Lowest level of a quantum-well structure with 200 meV barriers

In this cross-section the outer rectangles reach to infinity. The inner columns are 4, 8 and 6 nm wide, and the inner rows, from the top, 6 and 3 nm high.

  1    2    3    4    5
 [6]  [7]   8   [9]  10
 11  [12] [13] [14] [15]
 16   17   18  [19]  20

Brackets mark the well material, with V = 0 and effective mass m = 0.1. Elsewhere V = 200 meV and m = 0.1. Bound the lowest level E of −∇·c∇ + V in the plane, where c = (38.1/m) meV·nm², and its binding energy below the continuum of the quantum wells. Where is the coarse lower bound's slack?

Bounds, including those on the binding energy, are rounded outwards (lower ones down, upper ones up). Gaps and binding energies come from the printed bounds.

In meV and nm, c = 381.0 throughout. Motion along any one column or row costs at least that line's one-dimensional lowest level ε.

line | well widths | ε ≥
column 1, 6, 11, 16 | 6 nm | 47.6
column 2, 7, 12, 17 | 9 nm | 26.8
column 3, 8, 13, 18 | 3 nm | 101.9
column 4, 9, 14, 19 | unbounded | 0
column 5, 10, 15, 20 | 3 nm | 101.9
row 1, 2, 3, 4, 5 | no well | 200
row 6, 7, 8, 9, 10 | unbounded and 6 nm | 0
row 11, 12, 13, 14, 15 | unbounded | 0
row 16, 17, 18, 19, 20 | 6 nm | 47.6

The outermost lines put the continuum's edge between 47.6462 and 47.6463. With ε as the potential along the other axis, and c throughout, the adiabatic bound is E ≥ 36.5 by columns and 20.6 by rows. Hard walls around a 6 nm strip give E ≤ 381.0×π²/36 ≤ 104.5, too high to show binding.

Hersch's method gives each shared border its own number p, and adds p∫ψ² over that border to the energy on one side and −p∫ψ² on the other, which changes nothing in total. Each rectangle then separates into intervals with these Robin coefficients at their ends (c∂ψ/∂n + pψ = 0), and E is at least the lowest rectangle's level. The table gives each interval's two coefficients and its ground state, with rounded constants and coordinates measured within the rectangle, and adds up the exact levels, each rounded down.

rectangle | x ends: ground state | y ends: ground state | level ≥
1 | (open, −10): exp(0.0262x) | (−242, open): exp(−0.635y) | 200 − 0.3 − 153.8 = 45.9
2 | (10, 160): sin(0.273(4−x) + 0.58) | (−264, open): exp(−0.693y) | 200 + 28.3 − 183.0 = 45.3
3 | (−160, −198): cosh(0.522x − 1.1) | (−138, open): exp(−0.362y) | 200 − 103.8 − 50.0 = 46.2
4 | (198, 200): sin(0.334(6−x) + 0.57) | (−274, open): exp(−0.719y) | 200 + 42.4 − 197.1 = 45.3
5 | (−200, open): exp(−0.525x) | (−138, open): exp(−0.362y) | 200 − 105.0 − 50.0 = 45.0
6 | (open, −26): exp(0.0682x) | (220, 242): sin(0.349(6−y) + 0.50) | −1.8 + 46.4 = 44.6
7 | (26, 138): cos(0.285x − 0.24) | (−12, 264): sin(0.190(6−y) + 0.27) | 30.9 + 13.7 = 44.6
8 | (−138, −188): cosh(0.496x − 0.93) | (−152, 138): cosh(0.399(6−y) + 1.5) | 200 − 93.7 − 60.8 = 45.5
9 | (188, 188): sin(0.328x + 0.59) | (−42, 274): sin(0.0994(6−y) + 0.14) | 40.9 + 3.7 = 44.6
10 | (−188, open): exp(−0.493x) | (−154, 138): cosh(0.405(6−y) + 1.4) | 200 − 92.8 − 62.4 = 44.8
11 | (open, −98): exp(0.257x) | (172, −220): cosh(0.582y + 1.0) | 200 − 25.3 − 129.1 = 45.6
12 | (98, −74): sinh(0.178x + 0.85) | (276, 12): sin(0.387y + 0.49) | −12.1 + 57.0 = 44.9
13 | (74, −92): cosh(0.243x + 1.1) | (88, 152): cos(0.420y − 0.50) | −22.5 + 67.3 = 44.8
14 | (92, 92): cos(0.254x − 0.76) | (22, 42): cos(0.231y − 0.25) | 24.5 + 20.2 = 44.7
15 | (−92, open): exp(−0.241x) | (86, 154): cos(0.420y − 0.49) | −22.3 + 67.1 = 44.8
16 | (open, −172): exp(0.451x) | (open, −172): exp(0.451y) | 200 − 77.7 − 77.7 = 44.6
17 | (172, 64): cos(0.344x − 0.92) | (open, −276): exp(0.724y) | 200 + 45.0 − 200.0 = 45.0
18 | (−64, −226): cosh(0.593x − 0.29) | (open, −88): exp(0.231y) | 200 − 134.2 − 20.4 = 45.4
19 | (226, 226): sin(0.347x + 0.53) | (open, −22): exp(0.0577y) | 45.9 − 1.3 = 44.6
20 | (−226, open): exp(−0.593x) | (open, −86): exp(0.226y) | 200 − 134.1 − 19.5 = 46.4

Hence E ≥ 44.6, set by rectangles 6, 7, 9, 16 and 19. Subdividing tightens this. Each row below uses the optimal p on its grid for the lower bound, and Rayleigh–Ritz with piecewise biquadratic functions for the upper one. Those end in exponential tails.

parts per inner side | per open side | numbers p | lower | upper | gap/binding | time
1 | 1 | 31 | 44.78 | 48.36 | 220% | 9 ms
2 | 2 | 142 | 45.72 | 46.31 | 36% | 30 ms
4 | 4 | 604 | 45.91 | 46.04 | 8.0% | 80 ms
8 | 8 | 2488 | 45.989 | 46.019 | 1.8% | 0.4 s
16 | 17 | 10676 | 46.0092 | 46.0164 | 0.44% | 2.4 s

It binds by 1.6298 to 1.6371 meV (the table divides by the first), where the adiabatic bound allows 11.2 and the certificate 3.1.

With undivided rectangles, the best p makes all 20 levels equal, and their Lagrange multipliers act as probabilities. On the best trial state the 20 inequalities have a total slack of 46.0164 − 44.78 ≈ 1.2. The shares, uncertified, are:

rectangle | multiplier | trial probability | slack
19 | 52.1% | 53.9% | 8.8%
14 | 18.3% | 19.3% | 9.1%
9 | 13.7% | 13.3% | 4.0%
18 | 2.6% | 2.9% | 22.9%
20 | 2.6% | 2.8% | 22.6%
13 | 4.0% | 2.7% | 9.9%
15 | 3.9% | 2.7% | 10.1%
8 | 1.0% | 1.0% | 5.7%
10 | 1.0% | 1.0% | 5.9%
the other eleven together | 0.8% | 0.4% | 1.0%